Quantum bond vibrations in a C₁₈H₁₂ skeleton with one five-membered ring, two six-membered rings and one eight-membered ring

In a Su–Schrieffer–Heeger model without Coulomb terms, 18 π electrons in all, each of spin ½, move on 18 carbon atoms, bonded along 1–2–3–4–5–6–7–8–9–10–11–12–13–5, 1–14–12, 6–18–17–16–15–7, 9–13. The one-electron matrix h has −t on each of the 21 bonds, and each t is the coordinate of its own untruncated oscillator, with the potential (t − 1)²/κ and the quantum ω. In units of an unstrained bond's hopping, κ = 0.8 and ω = 0.05. Enclose the ground energy E, counted from the free oscillators' zero-point energy.

Bounds are rounded outwards (lower ones down, upper ones up), and both terms of a bond's energy are rounded so as to lower it. The tables' gaps come from the printed numbers.

At t = 1, det(x + h) = x¹⁸ − 21x¹⁶ + 180x¹⁴ − 2x¹³ − 820x¹² + 26x¹¹ + 2160x¹⁰ − 128x⁹ − 3341x⁸ + 300x⁷ + 2926x⁶ − 342x⁵ − 1301x⁴ + 168x³ + 218x² − 22x − 1. The occupied Hückel levels are −2.524, −2.083, −1.805, −1.567, −1.371, −1.106, −0.895, −0.729, −0.135, which before rounding give −24.432. A Lewis structure that doubles 1–14, 2–3, 4–5, 6–18, 7–15, 8–9, 10–11, 12–13, 16–17, at t = 1.8, gives E ≤ −9·2.8 = −25.2.

At any geometry the electrons' energy is at least −tr|X|, with X = h − μ, and tr|X| ≤ tr(A + XA⁻¹X)/2 for every matrix A > 0. That is quadratic in the t's, so H lies above a set of softened harmonic oscillators. For μ = 0 and a diagonal A, each atom adds −A/2. A bond gains −ct², with c the mean of 1/A on its two atoms, and its ground energy is −c/(1 − κc) + (ω/2)(√(1 − κc) − 1).
A = 2.3, as in McClelland's bound, gives E ≥ −18·1.15 − 21(0.6667 + 0.0049) = −34.8036. Better, take A = 2.2 on the twelve atoms with two bonds and 2.6 on the six atoms with three bonds:
eight bonds of type 2–2: c = 5/11, 1 − κc = 7/11, energy −0.7143 − 0.0051
eight bonds of type 2–3: c = 60/143, 1 − κc = 95/143, energy −0.6316 − 0.0047
five bonds of type 3–3: c = 5/13, 1 − κc = 9/13, energy −0.5556 − 0.0042
So E ≥ −(12·2.2 + 6·2.6)/2 − 8·0.7194 − 8·0.6363 − 5·0.5598 = −34.6446.

From above, relaxing the bonds to t = 1 + κp, with p the bond order, moves the levels to −3.62, −3.04, −2.66, −2.34, −2.02, −1.66, −1.37, −1.17, −0.42, at an elastic cost of 6.168. From the unrounded levels, that determinant gives E ≤ −30.450, and mixing in states with one phonon and one electron–hole pair gives E ≤ −30.489 (50 ms). The unrounded levels' HOMO–LUMO gap goes from 0.170 to 0.777. The tables give upper minus lower bound relative to the upper bound's gain over Hückel, here 6.057. The choice A = |X|, with μ at the Fermi level, makes the inequality exact at one geometry. At the relaxed one its diagonal is 1.95, 1.89, 1.95, 1.90, 2.19, 2.27, 2.32, 1.85, 2.29, 1.91, 1.96, 2.21, 2.15, 1.82, 1.96, 2.03, 2.01, 1.98. The first two rows are worked above, and the last bound is a separate certificate with a full matrix A.
A | E ≥ | gap
a number | −34.8036 | 71%
by number of bonds | −34.6446 | 69%
|X| with every t ≈ 1.46 | no bound: the oscillators are unstable | undefined
|X| at the relaxed geometry | no bound: the oscillators are unstable | undefined
optimized (0.5 s) | −30.657 | 2.8%

The optimized A leaves frequencies of 0.08 to 0.83 times ω. Against the determinant it loses 0.207, 4.7% of that in the potential's minimum and 95.3% in zero-point energy, while the phonon admixture gains 0.039. Uncertified:
bonds | Hückel p | relaxed t | mean t in the lower bound
1–2 | 0.71 | 1.69 | 1.61
1–14 | 0.56 | 1.31 | 1.38
2–3 | 0.51 | 1.28 | 1.35
3–4 | 0.76 | 1.70 | 1.64
4–5 | 0.43 | 1.25 | 1.31
5–6 | 0.53 | 1.43 | 1.41
5–13 | 0.58 | 1.54 | 1.50
6–7 | 0.49 | 1.42 | 1.42
6–18 | 0.56 | 1.43 | 1.44
7–8 | 0.60 | 1.46 | 1.45
7–15 | 0.54 | 1.41 | 1.42
8–9 | 0.58 | 1.53 | 1.52
9–10 | 0.49 | 1.31 | 1.33
9–13 | 0.53 | 1.43 | 1.42
10–11 | 0.73 | 1.67 | 1.65
11–12 | 0.54 | 1.33 | 1.36
12–13 | 0.38 | 1.23 | 1.27
12–14 | 0.64 | 1.64 | 1.56
15–16 | 0.73 | 1.61 | 1.60
16–17 | 0.59 | 1.44 | 1.45
17–18 | 0.72 | 1.61 | 1.59

one change | range of relaxed t | E ≥, relaxed A | E ≥, optimized A | E ≤ | gap
ω = 0.03 | as above | unstable | −30.578 | −30.474 | 1.7%
ω = 0.3 | as above | unstable | −31.558 | −30.655 | 15%
ω = 0.5 | as above | unstable | −32.192 | −30.763 | 23%
ω = 1 | as above | unstable | −33.608 | −30.980 | 40%
κ = 0.1 | 1.04 to 1.08 | −25.214 | −25.212 | −25.174 | 5.1%
κ = 0.2 | 1.07 to 1.16 | −25.992 | −25.988 | −25.920 | 4.6%
κ = 0.3 | 1.10 to 1.25 | −26.768 | −26.763 | −26.671 | 4.1%
κ = 1.2 | 1.31 to 2.09 | unstable | −33.827 | −33.612 | 2.3%
κ = 1.5 | 1.37 to 2.38 | unstable | −36.234 | −35.986 | 2.1%